An electron and a repulsive charge in a spherical cavity: Temple and Lehmann bounds

In effective atomic units, H = −½∇² + 1/r acts in the 3D continuum region r < 5, with ψ = 0 at r = 5. Enclose E, the second level with ℓ = 0. Levels are counted within that sector.

Bounds, including intermediate ones, are rounded outwards (lower ones down, upper ones up). Gaps and percentages come from the printed numbers.

If E < ρ ≤ E₃, the third level, then (H − E)(H − ρ) ≥ 0. That gives Temple's E ≥ ⟨H⟩ − variance/(ρ − ⟨H⟩) whenever ⟨H⟩ < ρ. Since 1/r ≥ 0.2, and the third level without it is at least 1.776, E₃ ≥ 1.976. Rounding down, take ρ = 1.9.

Put r = 5x and write the radial function as f(x). On 0 < x < 1,
  Hf = [−x f″ − 2f′ + 10f]/(50x).
The measure is x² dx, and f needs f(1) = 0. The first four basis functions are
  f₁ = 1 − x,  Hf₁ = (6/25)/x − 1/5
  f₂ = x − x²,  Hf₂ = −(1/25)/x + 8/25 − (1/5)x
  f₃ = x² − x³,  Hf₃ = −3/25 + (11/25)x − (1/5)x²
  f₄ = x³ − x⁴,  Hf₄ = −(6/25)x + (3/5)x² − (1/5)x³
i, j | ⟨fᵢ, fⱼ⟩ | ⟨fᵢ, Hfⱼ⟩ | ⟨Hfᵢ, Hfⱼ⟩
1, 1 | 1/30 | 7/300 | 43/1875
1, 2 | 1/60 | 1/100 | 41/7500
2, 2 | 1/105 | 3/500 | 8/1875
1, 3 | 1/105 | 2/375 | 7/2500
2, 3 | 1/168 | 41/10500 | 2/625
3, 3 | 1/252 | 61/21000 | 407/131250
1, 4 | 1/168 | 17/5250 | 7/3750
2, 4 | 1/252 | 19/7000 | 139/52500
3, 4 | 1/360 | 1/450 | 519/175000
4, 4 | 1/495 | 23/12600 | 2447/787500

The 2×2 secular equation 125ε² − 280ε + 126 = 0 has roots 0.62362 and 1.6164 (rounded up), so E ≤ 1.6164. Lehmann's vector, which maximizes the Temple bound, is near
  f = f₁ + 3f₂ = 1 + 2x − 3x²,
  Hf = (3/25)/x + 19/25 − (3/5)x,
with ⟨H⟩ = 721/1150 ≈ 0.62696 and variance 0.03666. Subtracting 0.03666/1.273 ≈ 0.02880 gives E ≥ 0.5981.
The 3×3 secular equation 31250ε³ − 161875ε² + 228900ε − 87024 = 0 has roots 0.61819, 1.4456 and 3.1163 (rounded up), so E ≤ 1.4456. Lehmann's vector is near
  f = f₂ − f₃ = x − 2x² + x³,
  Hf = −(1/25)/x + 11/25 − (16/25)x + (1/5)x²,
with ⟨H⟩ = 69/100 ≈ 0.6900 and variance 0.1335. Subtracting 0.1335/1.21 ≈ 0.1103 gives E ≥ 0.579.
The 4×4 secular equation 15625ε⁴ − 160000ε³ + 508800ε² − 584580ε + 202158 = 0 has roots 0.61580, 1.3718, 2.8188 and 5.4337 (rounded up), so E ≤ 1.3718. Lehmann's vector is near
  f = f₁ + 8f₂ − 26f₃ + 15f₄ = 1 + 7x − 34x² + 41x³ − 15x⁴,
  Hf = −(2/25)/x + 137/25 − (416/25)x + (71/5)x² − 3x³,
with ⟨H⟩ = 38247/27350 ≈ 1.398 and variance 0.07715. Subtracting 0.07715/0.502 ≈ 0.154 gives E ≥ 1.244.

More polynomials close the gap, which is given relative to Δ = E₃ − E ≈ 1.08:
functions | Ritz upper | Temple with Ritz's vector | Lehmann lower | gap/Δ | seconds
2 | 1.7 | −3.6 | 0.5 | 1.1 | 0.002
3 | 1.45 | 0.11 | 0.63 | 0.76 | 0.003
4 | 1.38 | 1.02 | 1.26 | 0.11 | 0.004
5 | 1.359 | 1.306 | 1.340 | 0.018 | 0.005
7 | 1.35721 | 1.35665 | 1.35702 | 1.8e-4 | 0.008
9 | 1.35720125 | 1.35719960 | 1.35720075 | 4.6e-7 | 0.01
12 | 1.35720123865 | 1.35720123813 | 1.35720123851 | 1.3e-10 | 0.02

The lower bound that each floor gives, with four functions (the last is min Hψ/ψ for a polynomial with two nodes):
floor | ρ | Lehmann
potential's minimum | 1.976 | 1.277
local energy | 2.43 | 1.329
At ρ = 1.9, raising the lower bound from 1.26 to 1.35720123851 closes 81% of the 4-function gap.

Local-energy bounds on the lowest level at four values of ℓ:
ℓ | lower | upper
0 | 0.6157 | 0.6158
1 | 0.7571 | 0.7572
2 | 0.9843 | 0.9844
3 | 1.2764 | 1.2765
So E lies above the lowest levels of ℓ = 0, 1, 2 and 3.